14 bosons on Haldane's sphere at 2l = 12 with gate-screened repulsion

N = 14 bosons share the 13 orbitals of one Landau level on a sphere, a finite shell with l = 6. That is the value 2l = N − 2 of the Moore–Read ν = 1 state. With n_m the number of pairs of angular momentum 2l − m (m even), and Haldane's pseudopotentials V_m as coefficients,
H = 0.7242 n₀ + 0.1702 n₂ + 0.0988 n₄ + 0.072 n₆ + 0.0592 n₈ + 0.0529 n₁₀ + 0.0506 n₁₂.
These are the rounded values for 1/r − 1/√(r² + 16) (in units of e²/εℓ) in the n = 0 Landau level, with r the chord in magnetic lengths ℓ and radius √6. There is no neutralizing background. Bound the ground-state energy E.

Bounds are rounded outwards (lower ones down, upper ones up), and the certificate's constant down. Gaps come from the printed numbers, and the shares of the excess are rounded to sum to 100%.

The 7 numbers n_m ≥ 0 sum to 91. Spread evenly over the pair states they give 25.14, the mean energy of all 9,657,700 states. The occupations 2004000060002 of the L_z orbitals give E ≤ 18.85. An unrestricted condensate (70 ms) gives E ≤ 20.01. The best vector in 194,668 occupation states (9.6 s) gives E ≤ 15.73. Gaps to the best upper bound are given as shares of the 9.41 gained below that mean.

Minimizing ⟨H⟩ over mean n_m, under conditions that every state obeys, bounds E from below. The rank-k density multipole has the square G_k = 14 + 2 Σ R_k(m) n_m ≥ 0, where the 6j symbol in R_k(m) = 13(−1)^m{6 6 12−m; 6 6 k} makes it a polynomial in x = (12 − m)(13 − m)/84 − 1: R₁ = x, R₂ = (84 x² + x − 28)/55.
With G₁ alone, the minimum 9.93 has n₂ = 252/19 and n₄ ≈ 77.74, where R₁ ≈ 0.310, −0.143 and G₁ = 0. Dually, with rounded multipliers, every V_m ≥ 0.1213 + 0.1578 R₁, and Σ R_k n_m ≥ −7, so E ≥ 91·0.1213 − 7·0.1578 ≥ 9.93.
With G₁ and G₂ alone, the minimum 11.72 has n₂ ≈ 52.05, n₄ ≈ 18.48 and n₁₂ ≈ 20.47, where R₂ ≈ −0.357, −0.481, 1.000 and G₁ = G₂ = 0. Dually, again with rounded multipliers, every V_m ≥ 0.1437 + 0.1440 R₁ + 0.0508 R₂, so E ≥ 91·0.1437 − 7·0.1948 ≥ 11.71.
With G₁, …, G₃ alone, the minimum 14.48 has n₀ ≈ 5.85, n₂ ≈ 44.74, n₆ = 357/19 and n₈ = 735/34, where R₃ ≈ 0.393, −0.429, 0.455, 0.062 and G₁ = G₂ = G₃ = 0.
With G₁, …, G₄ alone, the minimum 14.70 has n₀ ≈ 6.40, n₂ ≈ 42.78, n₆ ≈ 27.24, n₈ = 882/85 and n₁₂ = 4.2, where R₄ ≈ 0.208, −0.034, −0.267, −0.367, 1.000 and G₁ = G₂ = G₃ = G₄ = 0.
Each row gives the bound, and the multipole that its minimum violates most, both from unrounded n_m.
conditions | E ≥ | gap | worst multipole | time
G_k, k ≤ 1 | 9.93 | 62% | G₂ = −70 | <1 ms
G_k, k ≤ 2 | 11.72 | 43% | G₃ = −65 | <1 ms
G_k, k ≤ 3 | 14.48 | 13% | G₄ = −12 | <1 ms
G_k, k ≤ 4 | 14.70 | 11% | all ≥ 0 | <1 ms
Onsager's choice, subtracting the potential's own multipole expansion, gives 13.47 (gap 24%).

A rounded certificate for the full linear program subtracts
0.1643 G₁ + 0.1295 G₂ + 0.0672 G₃ + 0.0174 G₄
from H, leaving the constant −5.2976 and pair energies ≥ 0.2197. So E ≥ 91·0.2197 − 5.2976 ≥ 14.69. The best trial state's excess of 1.04 over that sits, by unrounded values, in G₃ (37%), G₄ (27%), n₄ (19%) and G₂ (16%), with the other 1% in smaller terms. The unrounded certificate, which isn't printed, proves the stronger 14.70.

In all, 14.70 ≤ E ≤ 15.73, with the lower bound from the unrounded certificate.

The mean n_m at each optimum, and the structure factor from all the unrounded n_m (uncertified):
m | x | spread evenly | linear program | best trial
0 | 0.86 | 25.00 | 6.40 | 8.87
2 | 0.31 | 21.00 | 42.78 | 33.17
4 | −0.14 | 17.00 | 0 | 14.72
6 | −0.50 | 13.00 | 27.24 | 17.44
8 | −0.76 | 9.00 | 10.38 | 9.89
10 | −0.93 | 5.00 | 0 | 5.50
12 | −1.00 | 1.00 | 4.20 | 1.41
G_k/14 for k = 1, …, 12, linear program: 0, 0, 0, 0, 2.51, 5.17, 1.70, 1.59, 0.76, 3.19, 1.92, 2.04.
Best trial: 0.00, 0.09, 0.41, 1.15, 2.23, 2.92, 2.27, 1.88, 1.93, 2.19, 2.05, 2.08.

Adding ⟨H⟩ ≤ 15.73 and extremizing each quantity proves that every ground state has 6.39 ≤ ⟨n₀⟩ ≤ 9.17, 27.52 ≤ ⟨n₂⟩ ≤ 43.88, 6.44 ≤ ⟨G₆⟩ ≤ 90.17 and G₁ ≤ 6.25. As L(L + 1) = 42 G₁, its angular momentum is L ≤ 15, out of a possible 84.